Weighted cluster bounds for the Hubbard model on the simple cubic lattice at n = 2/5

Spin-½ electrons move on an infinite three-dimensional lattice. The bond vectors, in the lattice basis, are (1,0,0), (0,1,0), (0,0,1). Each site has six bonds.

  H = −Σ_bonds t T_ij + Σ_sites U d_i,

with T_ij = Σ_σ (c†_iσ c_jσ + h.c.), n_i = n_i↑ + n_i↓ and d_i = n_i↑ n_i↓. Here t = 1 and U = 2. There are n = 2/5 electrons per site, and e is the ground-state energy per site. How well do clusters of 2 to 8 sites, and stars, bound e from below?

Bounds are rounded outwards (lower ones down, upper ones up), and levels are rounded down unless marked “about”. Unless stated otherwise, gaps and percentages come from the printed numbers.

Single bonds. Sharing each site's terms equally among its bonds writes H as a sum of two-site operators h.
  3 per cell: h = −T_12 + (1/3)(d_1 + d_2). Its covalent and even ionic singlets form [[0, −2], [−2, 1/3]]. With N = 0 to 4 electrons the lowest levels are 0, −1, 1/6 − (1/6)√145 ≥ −1.8403, −2/3 and 2/3.
A bond holds N = 4/5 on average, and the cheapest mixture has N = 0 and 1, with weights 1/5 and 4/5, so e ≥ 3 × [1/5 × (0) + 4/5 × (−1)] = −2.4000.

Stars. Give each site its own terms, with μ = −1.5, and half of each of its bonds. Its neighbours then enter through a single orbital 2, with hopping ½√(Σt²).
  Σt² = 6 × 1², so h = −√1.5 T_12 + 2 d_1 + 1.5 n_1, with lowest levels 0, 0.75 − 0.25√33 ≥ −0.6862, 2.25 − 0.25√201 ≥ −1.2944, 3.25 − 0.25√73 ≥ 1.1139 and 5 for N = 0 to 4.
So e ≥ −1.2944 − 1.5 × 0.4 = −1.8944.

Upper bounds come from trial states. Uncorrelated sites, filled at random so as to minimize just the on-site terms, have energy 0. A Hartree–Fock state with no appreciable local spins and about equal densities on all sites gives e ≤ −1.2939. Separate rods holding 2/3 of the bonds, in matrix-product states of bond dimension 50, give e ≤ −1.0117. A gap is the distance from a lower bound to −1.2939, relative to the energy 1.2939 gained over the uncorrelated sites.

Anderson's clusters. Averaging a ground state over the lattice's symmetries keeps its energy and gives equivalent terms equal means. So if a cluster operator h has the same total coefficient, for each type of term, as one cell of H − μ Σ n_i, then e − 0.4μ = ⟨h⟩, which is at least the lowest level λ of h over all sectors of particle number and Sᶻ. Each bound has its own best μ, and a cluster's means refer to a mixture of the lowest states of h with the right density. The table gives the lower bound on e when each total is shared equally, and when the shares are optimized. Sites are named by position, so 100 is the site at (1,0,0).
row | sites | shape | bonds | largest sector | equal weights | optimized | gap | seconds
(a) | 000 001 010 | path | 2 | 9 | −2.4990 | −2.3594 | 82% | <0.1
(b) | 000 001 010 011 | 4-ring | 4 | 36 | −2.3323 | −2.3323 | 80% | <0.1
(c) | 000 001 010 100 | star | 3 | 36 | −2.6783 | −2.3323 | 80% | <0.1
(d) | 000 001 010 011 100 | 4-ring, one dangling site | 5 | 100 | −2.4801 | −2.3286 | 80% | 0.2
(e) | 001 010 011 012 021 | star | 4 | 100 | −2.8836 | −2.3279 | 80% | 0.1
(f) | 000 001 010 011 100 101 | two 4-rings | 7 | 400 | −2.1701 | −2.1048 | 63% | 0.3
(g) | 001 010 011 012 021 111 | star | 5 | 400 | −2.5784 | −2.0766 | 60% | 0.3
(h) | 000 001 010 011 100 101 110 | three 4-rings | 9 | 1225 | −1.9643 | −1.9349 | 50% | 0.9
(i) | 011 101 110 111 112 121 211 | star | 6 | 1225 | −2.3549 | −1.8919 | 46% | 1
(j) | 000 001 010 011 100 101 110 111 | six 4-rings | 12 | 4900 | −1.7406 | −1.7406 | 35% | 2
(k) | 011 012 101 110 111 112 121 211 | 4-ring, four dangling sites | 8 | 4900 | −2.3520 | −1.8693 | 44% | 5
With equal weights (c), (d), (e), (g), (i) and (k) each lose to some smaller cluster. At equal size, optimized (e) beats (d), (g) beats (f) and (i) beats (h) despite having fewer bonds.

Number the sites as listed, from 1. Row (a) has bonds 12 13. Its optimized weights, at μ = −5.39, round to
  h = −3(T_12 + T_13)/2 + 0.96 d_1 + 1.04(d_2 + d_3)/2 + 2.76 n_1 + 2.63(n_2 + n_3)/2.
With 0, 1, 2, … electrons the lowest levels are about 0.00, −0.203, −0.203, 1.29, 3.04, 7.68, 12.78. The proved minimum gives e ≥ −0.2035 − 5.39 × 0.4 = −2.3595. A separate certificate, not shown, has less rounded coefficients, and its own minimum over all particle numbers gives −2.3594.

Row (f) has bonds 12 13 15 24 26 34 56. Its optimized weights, at μ = −2.18, round to
  h = −0.35 T_12 − 2.13(T_13 + T_15 + T_24 + T_26)/4 − 0.52(T_34 + T_56)/2 + 1.09(d_1 + d_2)/2 + 0.91(d_3 + d_4 + d_5 + d_6)/4 + 1.27(n_1 + n_2)/2 + 0.91(n_3 + n_4 + n_5 + n_6)/4.
The levels are about 0.00, −0.64, −1.232, −1.235, −1.232, −1.15, −1.05, −0.43, 0.25, 1.34, 2.53, 4.38, 6.36. The proved minimum gives e ≥ −1.2351 − 2.18 × 0.4 = −2.1071. A separate certificate with less rounded coefficients gives −2.1048.

Row (g) has bonds 13 23 34 35 36. Its optimized weights, at μ = −1.69, round to
  h = −3(T_13 + T_23 + T_34 + T_35 + T_36)/5 + 0.71(d_1 + d_2 + d_4 + d_5 + d_6)/5 + 1.29 d_3 − 0.1(n_1 + n_2 + n_4 + n_5 + n_6)/5 + 1.79 n_3.
The levels are about 0.00, −0.73, −1.400, −1.400, −1.401, −1.399, −1.389, −1.27, −1.16, −1.04, −0.92, 1.78, 5.38. The proved minimum gives e ≥ −1.4012 − 1.69 × 0.4 = −2.0772. A separate certificate with less rounded coefficients gives −2.0766.

Row (k) has bonds 12 15 26 35 45 56 57 58. In its certificate, at μ = −1.94, h is the sum over rows of the coefficient times the average of the operators.
operators | equal share | mean at equal shares (uncertified) | optimized coefficient, rounded
T_ij, total −3:
  T_12, T_26 | 1/4 | 0.93 | −0.25
  T_15, T_56 | 1/4 | 0.69 | −1.08
  T_35, T_45, T_57, T_58 | 1/2 | 0.82 | −1.67
d_i, total 2:
  d_1, d_6 | 1/4 | 0.03 | 0.38
  d_2 | 1/8 | 0.06 | −0.04
  d_3, d_4, d_7, d_8 | 1/2 | 0.01 | 0.33
  d_5 | 1/8 | 0.19 | 1.33
n_i, total 1.94:
  n_1, n_6 | 1/4 | 0.40 | 0.34
  n_2 | 1/8 | 0.64 | 0.16
  n_3, n_4, n_7, n_8 | 1/2 | 0.21 | −0.04
  n_5 | 1/8 | 0.90 | 1.48
The levels are about 0.00, −0.58, −1.092, −1.093, −1.095, −1.094, −1.095, −1.075, −1.01, −0.94, −0.87, −0.66, −0.37, −0.02, 0.33, 2.65, 5.88. The proved minimum gives e ≥ −1.0947 − 1.94 × 0.4 = −1.8707. A separate certificate with less rounded coefficients gives −1.8693. Equal weights let ⟨n_5⟩ exceed ⟨n_3⟩ by 0.69, and the optimum brings both to about 0.40.

Reweighting (k) gains 0.4827, or 46% of its gap at equal weights. By the unrounded bounds of separate runs, reweighting only n_i gives 84% of that gain, only d_i gives 41% and only T_ij gives 6%. Reweighting all but n_i gives 57%, all but d_i gives 97% and all but T_ij gives 86%.

The gap 0.5754 of (k) splits among the terms of H by the difference of their uncertified means:
term | coefficient per site | mean in the bound | in the best trial state | part of the gap
T_ij | −3 | 0.6425 | 0.4580 | 0.5535
d_i | 2 | 0.0291 | 0.0400 | 0.0218
These approximate parts add up to 0.5753.

Result: −1.7406 ≤ e ≤ −1.2939, a gap of 35%. The lower bound comes from row (j), by a separate certificate that is not shown.